Quenched free energy of a disordered frustrated Ising chain

Ising spins ± sit on an infinite chain. A step adds a spin, with weight x if it equals the last one, times y if it differs from the one before that. Steps are independently of type A with (x, y) = (2, 2) or B with (x, y) = (6, 6), equally likely. Bound γ = lim ⟨ln Z⟩/N = −βf per step.

Bounds are rounded outwards (lower ones down, upper ones up), as are the least and greatest ratios below. Gaps come from the printed numbers.

The state is the last two spins, equal or not. From the old state (row) to the new (column), the transfer matrices are A = [2 2; 4 1] and B = [6 6; 36 1].

By Jensen, averaging Z itself bounds γ from above: (1/2)A + (1/2)B = [4 4; 20 1] has the characteristic polynomial λ² − 5λ − 76 and top eigenvalue (5 + √329)/2 ≈ 11.5692, so γ ≤ 2.4484. Multiplying each type's matrix by some c > 0 only adds ⟨ln c⟩ to γ, but can improve this annealed bound (Morita). Annealing shifts the types' frequencies to 0.202 and 0.798, and c = (4, 1) counters that. It gives [14 14; 52 5]/2, with eigenvalue (19 + √2993)/4 ≈ 18.4271, and subtracting (1/2) ln 4 leaves γ ≤ 2.2207. Such weights on runs of 2, 3 and 4 steps give 2.21975, 2.219600 and 2.219567. From below, ln Z is convex in the entries' logarithms, so each entry may be replaced by its geometric mean: [3.4641 3.4641; 12 1] has eigenvalue 8.7961, and γ ≥ 2.1743.

End the product of matrices with the column e = (1, 2), which doesn't change γ. A step M after the k steps W multiplies Z by a weighted mean of the ratios of WMe's components to We's, whatever came earlier. So the mean logarithms of the least and greatest ratio bound γ.
k = 0: Ae = (6, 6): 3 to 6; Be = (18, 38): 18 to 19. So (1/2) ln 3 + (1/2) ln 18 ≤ γ ≤ (1/2) ln 6 + (1/2) ln 19, or 1.994 ≤ γ ≤ 2.369.
k = 1: AAe = (24, 30): 4 to 5; ABe = (112, 110): 55/3 to 56/3; BAe = (72, 222): 4 to 111/19; BBe = (336, 686): 343/19 to 56/3. So (1/2) ln 4 + (1/4) ln(55/3) + (1/4) ln(343/19) ≤ γ ≤ (1/4) ln 5 + (1/2) ln(56/3) + (1/4) ln(111/19), or 2.143 ≤ γ ≤ 2.308.
k = 2: AAAe = (108, 126): 21/5 to 9/2; AABe = (444, 558): 37/2 to 93/5; ABAe = (588, 510): 51/11 to 21/4; ABBe = (2044, 2030): 73/4 to 203/11; BAAe = (324, 894): 149/37 to 9/2; BABe = (1332, 4142): 37/2 to 18.658; BBAe = (1764, 2814): 201/49 to 21/4; BBBe = (6132, 12782): 73/4 to 913/49. The unrounded ratios give 2.177 ≤ γ ≤ 2.252.
k = 3: AAAAe = (468, 558): 13/3 to 31/7; AAABe = (2004, 2334): 389/21 to 167/9; AABAe = (2196, 2862): 183/37 to 159/31; AABBe = (8148, 10206): 567/31 to 679/37; ABAAe = (2436, 2190): 29/7 to 73/17; ABABe = (10948, 9470): 947/51 to 391/21; ABBAe = (9156, 9870): 327/73 to 141/29; ABBBe = (37828, 37310): 533/29 to 1351/73; BAAAe = (1404, 4014): 13/3 to 669/149; BAABe = (6012, 16542): 18.503 to 167/9; BABAe = (6588, 21678): 183/37 to 5.234; BABBe = (24444, 75614): 18.255 to 679/37; BBAAe = (7308, 12558): 29/7 to 299/67; BBABe = (32844, 52094): 18.512 to 391/21; BBBAe = (27468, 66318): 327/73 to 5.189; BBBBe = (113484, 233534): 18.270 to 1351/73. The unrounded ratios give 2.204 ≤ γ ≤ 2.238.

Gaps are relative to the plain annealed bound's excess over the last row's midpoint, 0.229.
k | sequences | γ ≥ | γ ≤ | gap | time
3 | 16 | 2.204 | 2.238 | 15% | <0.01 s
4 | 32 | 2.211 | 2.227 | 7.0% | <0.01 s
5 | 64 | 2.2166 | 2.2233 | 2.9% | <0.01 s
6 | 128 | 2.2178 | 2.2209 | 1.4% | <0.01 s
7 | 256 | 2.2189 | 2.2204 | 0.66% | <0.01 s
8 | 512 | 2.21922 | 2.21983 | 0.27% | <0.01 s
10 | 2,048 | 2.21948 | 2.21961 | 0.057% | 0.02 s
12 | 8,192 | 2.219542 | 2.219567 | 0.011% | 0.06 s
14 | 32,768 | 2.2195534 | 2.2195583 | 0.0021% | 0.2 s
16 | 131,072 | 2.21955559 | 2.21955657 | 0.00043% | 0.9 s

The periodic chain AB = [84 14; 60 25] grows at 2.2814 per step, above γ. Long pure stretches, with eigenvalues (3 + √33)/2 and (7 + √889)/2, give 2.1940, below γ.